A heptomino in the magnetic field B = 2.5

· · · ■
■ ■ ■ ■
■ ■ · ·

These unit squares have the origin at the picture's lower left corner. Bound the lowest eigenvalue λ₁ of the continuum (−i∇ − A)², with curl A = B and hard walls.

Bounds, including that on |A|, are rounded outwards (lower ones down, upper ones up). Percentages come from the printed bounds.

The flux is 2.5×7/2π = 2.79 quanta. Take A = B(0.1x − 0.7y + 0.8, 0.3x − 0.1y − 0.6).

hull corner | A/B | squared
(0, 2) | (−0.6, −0.8) | 1
(0, 0) | (0.8, −0.6) | 1
(2, 0) | (1, 0) | 1
(4, 1) | (0.5, 0.5) | 0.5
(4, 3) | (−0.9, 0.3) | 0.9
(3, 3) | (−1, 0) | 1

So |A| ≤ 1B, and by the triangle inequality no √λₙ moves faster than 1 per unit of B. If the bound so carried for level n exceeds Ritz value n − 1, Lehmann–Goerisch restores tight lower bounds below n. Each step thus spends at least one level. At B = 0, where Lehmann–Goerisch starts the chain from Liu's bound on a higher level, 4.6987 ≤ λ₁ ≤ 4.6989. Each row carries one bound to the next field, checks it against the Ritz value below it, and encloses λ₁ there.

at the old B | new B | carried bound | Ritz | λ₁
λ₁₉ ≥ 45.86 | 0.14 | (√45.86 − 0.14)² ≥ 43.98 | λ₁₈ ≤ 43.73 | 4.700 to 4.701
λ₁₈ ≥ 43.58 | 0.18 | (√43.58 − 0.04)² ≥ 43.05 | λ₁₇ ≤ 42.73 | 4.700 to 4.702
λ₁₆ ≥ 41.79 | 0.32 | (√41.79 − 0.14)² ≥ 39.99 | λ₁₅ ≤ 39.63 | 4.705 to 4.706
λ₁₅ ≥ 39.32 | 0.48 | (√39.32 − 0.16)² ≥ 37.33 | λ₁₄ ≤ 37.09 | 4.714 to 4.715
λ₁₄ ≥ 36.80 | 0.8 | (√36.80 − 0.32)² ≥ 33.01 | λ₁₃ ≤ 32.69 | 4.741 to 4.742
λ₁₃ ≥ 32.56 | 0.9 | (√32.56 − 0.1)² ≥ 31.42 | λ₁₂ ≤ 31.23 | 4.752 to 4.753
λ₁₂ ≥ 30.97 | 1 | (√30.97 − 0.1)² ≥ 29.86 | λ₁₁ ≤ 29.75 | 4.765 to 4.766
λ₁₁ ≥ 29.59 | 1.28 | (√29.59 − 0.28)² ≥ 26.62 | λ₁₀ ≤ 26.49 | 4.807 to 4.809
λ₁₀ ≥ 26.38 | 1.34 | (√26.38 − 0.06)² ≥ 25.76 | λ₉ ≤ 25.44 | 4.818 to 4.819
λ₉ ≥ 25.41 | 1.6 | (√25.41 − 0.26)² ≥ 22.85 | λ₈ ≤ 22.59 | 4.869 to 4.870
λ₈ ≥ 22.55 | 1.98 | (√22.55 − 0.38)² ≥ 19.08 | λ₇ ≤ 18.89 | 4.958 to 4.960
λ₇ ≥ 18.88 | 2.24 | (√18.88 − 0.26)² ≥ 16.68 | λ₆ ≤ 16.60 | 5.030 to 5.032
λ₆ ≥ 16.54 | 2.4 | (√16.54 − 0.16)² ≥ 15.26 | λ₅ ≤ 15.12 | 5.079 to 5.080
λ₅ ≥ 15.10 | 2.5 | (√15.10 − 0.1)² ≥ 14.33 | λ₄ ≤ 12.99 | 5.11150 to 5.11172

After 14 steps with 1211 quintic functions (3.4 s), 5.11150 ≤ λ₁ ≤ 5.11172, a width of 0.053% of the magnetic shift, which is about 5.11172 − 4.6987 = 0.41302. Also 9.261 ≤ λ₂ ≤ 9.264 and 10.01 ≤ λ₃ ≤ 10.03. The Landau bound λ₁ ≥ B reaches 49% of λ₁, and the diamagnetic bound, which is the field-free 4.6987, reaches 92%. Uncertified, the field-free state has the position covariance C ≈ [0.161, 0.017; 0.017, 0.133], so its shift B² det C/tr C ≈ 0.449 in the best linear gauge is 1.09 times the true one.